A lower bound on the ³S° energy of Co²¹⁺ from three moments of the distance between electrons

In Co²¹⁺, N = 6 electrons move around a fixed nucleus of charge Z = 27. In atomic units their nonrelativistic Hamiltonian is H = Σ h_i + Σ 1/r_ij, with h = −½∇² − Z/r and the second sum over the 15 pairs. We bound E, the lowest energy with total spin S = 1, orbital angular momentum L = 0 and odd parity, in the continuum and not just in a basis set. H conserves those and the z components of S and L, so we fix them all. States and levels of H always mean those of this sector. Working is shown rounded, but the final bounds have been verified in interval arithmetic from the exact integrals. Bounds on E are rounded outwards, and the windows between them come from the printed numbers. Some other working uses unrounded values, so its last digits may not match, and a number printed as zero may only be small.

Shells and pairs
The levels of h are −Z²/2n², which is −364.5 for the K shell (1s) and −91.125 for the L shell (2s and 2p). Call everything orthogonal to them external, or X. There h ≥ −Z²/18 = −40.5. The lowest occupation of the shells is K²L⁴, with a one-electron energy of −(3/2)Z² = −1093.5. Its only ³S° term comes from the configuration 1s² 2s 2p³.

The mean of any function of r₁₂ in a pair state is a combination of the direct and exchange radial integrals F^k and G^k of its k-th Legendre component. For Z = 1 these are:
integral | r₁₂ | 1/r₁₂ | 1/r₁₂²
F⁰(1s,1s) | 35/16 | 5/8 | 2/3
F⁰(1s,2s) | 1007/162 | 17/81 | 0.09007
G⁰(1s,2s) | −896/19683 | 16/729 | 512/10935
F⁰(1s,2p) | 2549/486 | 59/243 | 0.08833
G¹(1s,2p) | −896/2187 | 112/2187 | 256/3645
F⁰(2s,2s) | 2167/256 | 77/512 | 4/105
F⁰(2s,2p) | 2001/256 | 83/512 | 17/420
G¹(2s,2p) | −837/256 | 45/512 | 3/56
F⁰(2p,2p) | 1815/256 | 93/512 | 11/210
F²(2p,2p) | −165/256 | 45/512 | 2/21

They scale as 1/Z, Z and Z². Here are the pair states at Z = 27, with the mean number of pairs that the ³S° term has in each.
pair | number | integrals | ⟨r₁₂⟩ | ⟨1/r₁₂⟩ | ⟨1/r₁₂²⟩
1s² ¹S | 1 | F⁰ | 0.08102 | 16.88 | 486.0
1s2s ¹S | 1/2 | F⁰ + G⁰ | 0.2285 | 6.259 | 99.79
1s2s ³S | 3/2 | F⁰ − G⁰ | 0.2319 | 5.074 | 31.53
1s2p ¹P° | 3/2 | F⁰ + (1/3)G¹ | 0.1892 | 7.016 | 81.46
1s2p ³P° | 9/2 | F⁰ − (1/3)G¹ | 0.1993 | 6.095 | 47.33
2s² ¹S | 0 | F⁰ | 0.3135 | 4.061 | 27.77
2s2p ¹P° | 2 | F⁰ + (1/3)G¹ | 0.2491 | 5.168 | 42.52
2s2p ³P° | 1 | F⁰ − (1/3)G¹ | 0.3299 | 3.586 | 16.49
2p² ¹S | 0 | F⁰ + (2/5)F² | 0.2530 | 5.854 | 65.96
2p² ³P | 3 | F⁰ − (1/5)F² | 0.2674 | 4.430 | 24.30
2p² ¹D | 0 | F⁰ + (1/25)F² | 0.2616 | 4.999 | 40.96
The pairs 2s² ¹S and 2p² ¹S have the same symmetry. The element between them, −G¹(2s,2p)/√3, is 0.06991 for r₁₂ and −1.370 for 1/r₁₂.

The upper bound
Summed over the pairs, the repulsion is 16.88 + (1/2)·6.259 + (3/2)·5.074 + (3/2)·7.016 + (9/2)·6.095 + 2·5.168 + 3.586 + 3·4.430 = 92.8, so the hydrogenic state has the energy −1000.7. With Z − q in place of Z in its orbitals, it has −(3/2)(Z² − q²) + 3.436(Z − q). That is least at q = 1.15, and gives E ≤ −1002.6. Hydrogenic orbitals with the separate charges 26.6 for 1s, 25.3 for 2s and 24.4 for 2p, made orthogonal in order of n, give E ≤ −1003.9.

A first lower bound
Bazley's inequality says that 1/r₁₂ ≥ Π(Π r₁₂ Π)⁻¹Π for any projector Π on pair states. For each pair we may choose Π according to where the other electrons are, since that commutes with everything that acts on the pair. Take Π to project on the KK, KL or LL pair states, whichever makes the number of K electrons 2. The resulting Hamiltonian conserves the occupation of the shells. With two K electrons, each pair within the K and L shells keeps a repulsion of 1/⟨r₁₂⟩. The exception is 2s² ¹S with 2p² ¹S, whose 2 × 2 matrix has to be inverted. That gives them 3.399 and 4.211, with −0.9392 between them. All other pairs keep nothing.

In K²L⁴ the repulsion kept is 12.34 + (1/2)·4.376 + (3/2)·4.312 + (3/2)·5.286 + (9/2)·5.017 + 2·4.014 + 3.032 + 3·3.740 = 73.8, which gives an energy of −1019.7. In K²L³X, the K and L electrons must have spin 1/2 or 3/2. Of such terms, 1s² 2s² 2p with 1s² 2p³ ²P° keeps the least repulsion, 12.34 + 4.376 + 3·4.312 + (1/2)·5.286 + (3/2)·5.017 + 3.399 + (1/2)·4.014 + (3/2)·3.032 = 49.8 in 1s² 2s² 2p, likewise 54.5 in 1s² 2p³, and −0.8 between them. The lower eigenvalue of that matrix is 49.7. In the same way, each other occupation that occurs in the sector has a floor under its energy.
occupation | one-electron energy ≥ | lowest term | repulsion kept | floor
K²L³X | −1042.9 | 1s² 2s² 2p with 1s² 2p³ ²P° | 49.7 | −993.2
K²L²X² | −992.2 | 1s² 2s² with 1s² 2p² ¹S | 32.8 | −959.4
KL⁵ | −820.1 | – | 0 | −820.1
KL⁴X | −769.5 | – | 0 | −769.5
KL³X² | −718.9 | – | 0 | −718.9
L⁵X | −496.1 | – | 0 | −496.1
L⁴X² | −445.5 | – | 0 | −445.5
Of the remaining occupations that symmetry doesn't rule out, K²LX³ has the lowest floor, −920.6.
Every floor is higher, so E ≥ −1019.8.

Spending the spare energy
The other occupations have energy to spare, and we can trade it for more repulsion in the lowest one. Write V = 1/r₁₂, W = Π(Π r₁₂ Π)⁻¹Π and Q = 1 − Π. Bazley's inequality loses Δ = ΠVΠ − W. For any operator Y, expanding (1 − r₁₂Y)†V(1 − r₁₂Y) ≥ 0 gives V ≥ Y + Y† − Y†r₁₂Y. With Y = (1 − τ)W + τVΠ, that is V ≥ ΠVΠ − (1 − τ)²Δ + τ(QVΠ + ΠVQ). The last term takes the pair out of Π, and we remove it by completing a square with any κ > 0:
V ≥ ΠVΠ − (1 − τ)²Δ − τ²σ²/κ − κQ, where σ² = ΠV²Π − (ΠVΠ)².
The best τ is Δκ/(Δκ + σ²), which recovers τΔ. In return, a pair that is outside Π now attracts with strength κ. We use this only where the other electrons' shells are those of K²L⁴ less a pair in Π, with its own κ and τ for KK, KL and LL pairs, and keep Bazley's inequality elsewhere.

For example, 1s2p ³P° has Δ = 6.095 − 1/0.1993 = 1.08 and σ² = 47.33 − 6.095² = 10.2. For small κ a class of pairs recovers about κΔ²/σ². Summed over the pairs:
pairs | Δ | σ² | Δ²/σ²
KK | 4.53 | 201 | 0.10
KL | 9.53 | 133 | 0.68
LL | 4.93 | 49.3 | 0.49

Each other occupation pays for every pair whose removal leaves the same shells as removing a pair from K²L⁴. Its spare energy, the height of its floor above −1019.7, has to cover both that payment and the gain in the bound.
occupation | spare energy | payment
K²L³X | 26.5 | 2κ_KL + 3κ_LL
K²L²X² | 60.3 | κ_LL
KL⁵ | 199.6 | 5κ_KK + 10κ_KL
KL⁴X | 250.2 | κ_KK + 4κ_KL
KL³X² | 300.8 | κ_KL
L⁵X | 523.6 | 5κ_KK
L⁴X² | 574.2 | κ_KK

The occupation with the least to spare for each payment is K²L³X. A unit of its spare energy buys at first 0.68/2 = 0.34 from KL pairs or 0.49/3 = 0.16 from LL pairs. It pays nothing for KK pairs, so only the other occupations limit κ_KK. We optimize the prices in several forms, to two digits, and note which occupation has the least left over.
form | κ_KK | κ_KL | κ_LL | least left over | gain
all equal | 4.4 | 4.4 | 4.4 | K²L³X | 4.2
only KK pairs | 39 | 0 | 0 | KL⁵ | 2.1
only KK and KL pairs | 18 | 10 | 0 | K²L³X | 5.3
only KK and LL pairs | 39 | 0 | 7.4 | K²L³X | 4.2
all free | 24 | 6.9 | 2.3 | K²L³X | 5.7

The proof
KK pairs: σ²/κ is 201/24 = 8.38, so take τ = 0.35 ≈ 4.53/(4.53 + 8.38). The loss is 0.65²·4.53 + 0.35²·8.38 = 2.94.
KL pairs: σ²/κ is 133/6.9 = 19.3, so take τ = 0.33 ≈ 9.53/(9.53 + 19.3). The loss is 0.67²·9.53 + 0.33²·19.3 = 6.38.
LL pairs: σ²/κ is 49.3/2.3 = 21.4, so take τ = 0.19 ≈ 4.93/(4.93 + 21.4). The loss is 0.81²·4.93 + 0.19²·21.4 = 4.01.
So K²L⁴ keeps a repulsion of 92.8 − 13.4 = 79.4, for an energy of −1014.1. After paying, the lowest other floors are −993.2 − 2·6.9 − 3·2.3 = −1013.9 for K²L³X, −820.1 − 5·24 − 10·6.9 = −1009.1 for KL⁵ and −959.4 − 2.3 = −961.7 for K²L²X².

Result
−1014.1 ≤ E ≤ −1003.9. The window of 10.2 is 11% of the hydrogenic state's repulsion, where Bazley's inequality alone left 15.9.